Bounds on ground-state correlations in the spinless t–V model on the square lattice at n = 1/3

Spinless fermions move on an infinite two-dimensional lattice. The bond vectors, in the lattice basis, are (1,0), (0,1). Each site has four bonds.

  H = Σ_bonds [−t T_ij + V n_i n_j],

with T_ij = c†_i c_j + h.c. and n_i = c†_i c_i. Here t = 1 and V = 1. There are n = 1/3 fermions per site, and e is the ground-state energy per site. What can be proved about ⟨n(00) n(01)⟩ and ⟨T(00,01)⟩ and about other local means, in any ground state averaged over the translations and point symmetries of H? Sites are named by position, so 10 is the site at (1,0).

Bounds and proved ranges are rounded outwards (lower ends down, upper ends up), and a tiny safety margin can shift even round values. Percentages and ratios come from the printed numbers.

The state's expectation values (moments) have the given density, and obey four more kinds of constraint. Minimizing and maximizing a mean over all symmetric moments that do so is a semidefinite program, whose dual certifies the range.

Positivity: ⟨O†O⟩ ≥ 0 for every O on one bond, and for all linear combinations of the following. Operators are taken from windows: those of radius 0 to 4, counted in bonds, around the sites 00 01 hold 2, 8, 18, 32 and 50 sites. The largest supplies c_i. That of radius 3 supplies n_i; c†_i c_j; c_i c_j; ñ_i c_j. Here a pair i, j is a bond; ñ_i = n_i − ½. Adjoints are included. Positivity is also imposed for all O on the sites 00 01 02 10 11 12. These involve 468 moments and give e ≥ −0.6599.

Energy: a ground state lies below every trial state. Uncorrelated sites, filled at random, have energy 2/9. A Hartree–Fock state with about equal densities on all sites gives e ≤ −0.5981. Separate strips holding 9/10 of the bonds, in matrix-product states of bond dimension 50, give e ≤ −0.5616. So the moments' energy is held below −0.5981.

Stationarity: ⟨[H, O]⟩ = 0 for every number-conserving O. A search among O of low degree gave two independent equations with no new moments, raising the bound to −0.6596.

Stability: the state is a ground state of H − μN for some chemical potential μ, so ⟨O†[H − μN, O]⟩ ≥ 0. This is imposed for linear combinations of one-site operators from the window of radius 3. Since μ is unknown, they have to conserve N. For Hermitian O it is the sum rule ⟨[O, [H, O]]⟩ ≥ 0:
  O = n(00) gives 4⟨T(00,01)⟩ ≥ 0.

The table has the proved ranges as constraints are added, and then as some are weakened again.
constraints | ⟨n(00) n(01)⟩ | ⟨T(00,01)⟩ | seconds
single bonds and energy | 0.000 to 0.123 | 0.299 to 0.667 | <0.1
positivity and energy | 0.013 to 0.086 | 0.312 to 0.386 | 9
+ stationarity | 0.017 to 0.085 | 0.316 to 0.386 | 9
+ stability | 0.017 to 0.085 | 0.316 to 0.386 | 9
no energy ceiling | 0.000 to 0.334 | −0.001 to 0.386 | 6
no energy ceiling and no stability | 0.000 to 0.334 | −0.386 to 0.386 | 7
For ⟨n(00) n(01)⟩, stationarity narrows the range by 6.8%. With no ceiling it is 4.9 times as wide. For ⟨T(00,01)⟩, stationarity narrows the range by 5.4%. With no ceiling it is 5.5 times as wide, and there stability cuts 50% of the range.

With all constraints, the proved ranges are these, beside uncertified values.
mean | bonds apart | proved range | best trial state
⟨T(00,01)⟩ | 1 | 0.316 to 0.386 | 0.375
⟨T(00,20)⟩ | 2 | −0.108 to 0.159 | −0.007
⟨T(00,11)⟩ | 2 | 0.053 to 0.206 | 0.162
⟨n(00) n(01)⟩ | 1 | 0.017 to 0.085 | 0.076
⟨n(00) n(20)⟩ | 2 | 0.046 to 0.208 | 0.111
⟨n(00) n(11)⟩ | 2 | 0.058 to 0.190 | 0.105

The energy itself is known to 7.5% of the 0.8203 gained over the uncorrelated sites: −0.6596 ≤ e ≤ −0.5981.